Moment hierarchy for the spin-1/2 Heisenberg model on the trellis lattice with the diagonals of its squares, J = (1, 1, 1, 1)

Spins 1/2 sit on the infinite trellis lattice with the diagonals of its squares. Its 2D cell has two sites (A1, A2), and A1(1,0) is A1 shifted by (1,0) cells. Each cell's seven bonds form four symmetry classes:
class 1, J₁ = 1: A1–A1(1,0), A2–A2(1,0) (making chains)
class 2, J₂ = 1: A1–A2(0,−1), A1–A2(1,−1) (making chains)
class 3, J₃ = 1: A1–A2 (making dimers)
class 4, J₄ = 1: A1–A2(1,0), A1–A2(−1,0) (diagonals, making chains)
H = Σ J Sᵢ·Sⱼ counts each bond once, with ħ = 1. Bound the ground-state energy per site, e.

Bounds and proved ranges are rounded outwards (lower ends down, upper ends up). Gaps and percentages come from the printed numbers.

Let c₁, c₂, c₃, c₄ be the means of ⟨S·S⟩ over each class. Then e = c₁ + c₂ + 0.5 c₃ + c₄. Adding angular momenta shows 2c₄ ≥ −1 on a two-arm star (A1, A2(1,0), A2(−1,0)), c₁ + 2c₂ ≥ −3/4 on a triangle (A1, A1(−1,0), A2(0,−1)) and c₁ + c₃ + c₄ ≥ −3/4 on a triangle (A1, A2, A2(1,0)). Multiplying by 0.25, 0.5 and 0.5 and summing gives e ≥ −1.0000.

Any state bounds e from above. These repeat a unit along the given cell vectors, perhaps with commuting or disjoint gates on top, so that interval arithmetic can evaluate them on the infinite lattice.
optimized unit | repeated by | e ≤
22 unentangled spins | (5,1) (1,−2) | −0.3903
22 spins with 77 commuting gates exp(−iθSᶻSᶻ), one a bond, in local axes | (5,1) (1,−2) | −0.5341
one 16-site cluster | (3,1) (2,−2) | −0.5147
one 16-site cluster joined by three 4-site gates | (3,1) (2,−2) | −0.5478

The matrix ⟨P†Q⟩ over any list of operators is positive semidefinite in every state. A ground state averaged over symmetries keeps its energy, so entries can be equated under translations and 4 point operations, and many vanish or coincide by spin symmetries and time reversal. Optimizing over the remaining entries, or moments, is a semidefinite program, whose dual certificate is verified in interval arithmetic. The list is centred on A1, with 1 included, and reach is the sum of an operator's sites' distances from the centre, in bonds. For example, with A1, A1(1,0), A2(0,−1) as sites 0 to 2, the matrix's real part, summed over components, includes
P \ Q | S₀ | S₁ | S₂ | iS₀×S₁ | iS₀×S₂
S₀ | 3/4 | c₁ | c₂ | −c₁ | −c₂
S₁ | c₁ | 3/4 | ⟨S₁·S₂⟩ | c₁ | 0
S₂ | c₂ | ⟨S₁·S₂⟩ | 3/4 | 0 | c₂
iS₀×S₁ | −c₁ | c₁ | 0 | 3/8 − (1/2)c₁ | (1/2)⟨S₁·S₂⟩
iS₀×S₂ | −c₂ | 0 | c₂ | (1/2)⟨S₁·S₂⟩ | 3/8 − (1/2)c₂

rung | operators added (how many) | moments | e ≥ | relative gap to −0.5478 | uncertified c₁, c₂, c₃, c₄ | seconds
1 | Sᵢ to reach 1 (8) | 9 | −1.1719 | 114% | −0.73, −0.09, 0.75, −0.73 | <0.1
2 | Sᵢ to reach 3 (43) | 59 | −1.1719 | 114% | −0.73, −0.09, 0.75, −0.73 | <0.1
3 | Sᵢ·Sⱼ on bonds to reach 4 (56) | 228 | −0.8391 | 53% | −0.10, −0.27, 0.01, −0.48 | <0.1
4 | Sᵢ×Sⱼ on bonds to reach 3 (40) | 438 | −0.6620 | 21% | −0.20, −0.17, 0.10, −0.35 | 0.2
5 | rank-2 SᵢSⱼ on bonds to reach 3 (40) | 438 | −0.6620 | 21% | −0.20, −0.17, 0.10, −0.35 | 0.2
6 | products of spins two steps apart to reach 2 (78) | 1018 | −0.6542 | 19% | −0.20, −0.16, 0.11, −0.34 | 0.8
7 | three-spin products to reach 2 (84) | 1288 | −0.6526 | 19% | −0.18, −0.17, 0.09, −0.35 | 2
8 | Sᵢ to reach 4 (71); Sᵢ·Sⱼ on bonds to reach 6 (121); Sᵢ×Sⱼ on bonds to reach 4 (56); rank-2 SᵢSⱼ on bonds to reach 4 (56); three-spin products to reach 3 (228) | 4332 | −0.6410 | 17% | −0.18, −0.16, 0.09, −0.34 | 30
Rank 2 is the symmetric traceless part of the tensor product, and pairs two steps apart get all three products. Three-spin products live on connected triples, as Sᵢ(Sⱼ·Sₖ) and Sᵢ·(Sⱼ×Sₖ). The levels of a bond require −c₃ ≥ −0.25, but rungs 1 and 2 have −0.75 and −0.75. Rung 3 has −0.01.

Starting from rung 7's −0.6526, each group of operators is either dropped or extended by one shell, and the extensions' gains were used to choose rung 8:
operators | e ≥ if dropped | next reach (how many) | moments | e ≥ if extended
Sᵢ | −0.6705 | 4 (71) | 1978 | −0.6498
Sᵢ·Sⱼ on bonds | −0.6533 | 5 (98) | 1634 | −0.6511
Sᵢ×Sⱼ on bonds | −0.6670 | 4 (56) | 1552 | −0.6522
rank-2 SᵢSⱼ on bonds | −0.6526 | 4 (56) | 1552 | −0.6526
products of spins two steps apart | −0.6613 | 3 (174) | 2021 | −0.6505
three-spin products | −0.6542 | 3 (228) | 2750 | −0.6432
Dropping Sᵢ costs most, 0.0179 or 17% of that rung's gap. Of the extensions that were run, that of three-spin products gains most, 0.0094 or 9.0% of that rung's gap. Adding Sᵢ·Sⱼ on bonds gained 0.3328 at first, but only 0.0007 of that is lost by dropping them now.

Rung 8 raises the −1.0000 worked out above to −0.6410, with a separate certificate that isn't printed. So −0.6410 ≤ e ≤ −0.5478, which is 0.1575 to 0.2507 below the unentangled state's −0.3903. Diagonalizing 18 sites with periods (4,−1) (1,2) gives an uncertified −0.6263. Minimizing and maximizing a mean under rung 7 and e ≤ −0.5478 bounds it too.
symmetry-averaged mean | rung 8, uncertified | best trial state | proved range
c₁ | −0.180 | 0.183 | −0.460 to 0.245
c₂ | −0.162 | −0.270 | −0.424 to 0.039
c₃ | 0.086 | −0.263 | not run
c₄ | −0.342 | −0.330 | −0.465 to 0.030
S·S on A1–A2(−1,−1) (2 steps) | 0.033 | not run | −0.301 to 0.226
S·S on A1–A1(0,1) (2 steps) | 0.063 | not run | −0.117 to 0.246
S·S on A1–A2(−2,−1) (3 steps) | −0.116 | not run | ≥ −0.455
S·S on A1–A2(1,−2) (3 steps) | 0.002 | not run | not run
S·S on A1–A2(−3,−1) (4 steps) | 0.079 | not run | not run

At other values of J₄, rung 7 and a state with commuting gates, its repeating unit and angles chosen afresh for each row, give these bounds, beside the rung's uncertified means:
J₄ | e ≥ | e ≤ | relative gap | c₁ | c₂ | c₃ | c₄ | S·S on A1–A2(−1,−1)
0.25 | −0.5942 | −0.4960 | 20% | −0.30 | −0.13 | −0.40 | 0.16 | 0.14
0.5 | −0.5635 | −0.4541 | 24% | −0.25 | −0.18 | −0.34 | 0.07 | 0.14
0.75 | −0.5784 | −0.4661 | 24% | −0.20 | −0.20 | −0.03 | −0.22 | 0.08
1.25 | −0.7455 | −0.6167 | 21% | −0.16 | −0.15 | 0.11 | −0.39 | 0.02
1.5 | −0.8464 | −0.7056 | 20% | −0.15 | −0.13 | 0.11 | −0.41 | 0.005
2 | −1.0603 | −0.9096 | 17% | −0.12 | −0.11 | 0.09 | −0.44 | −0.01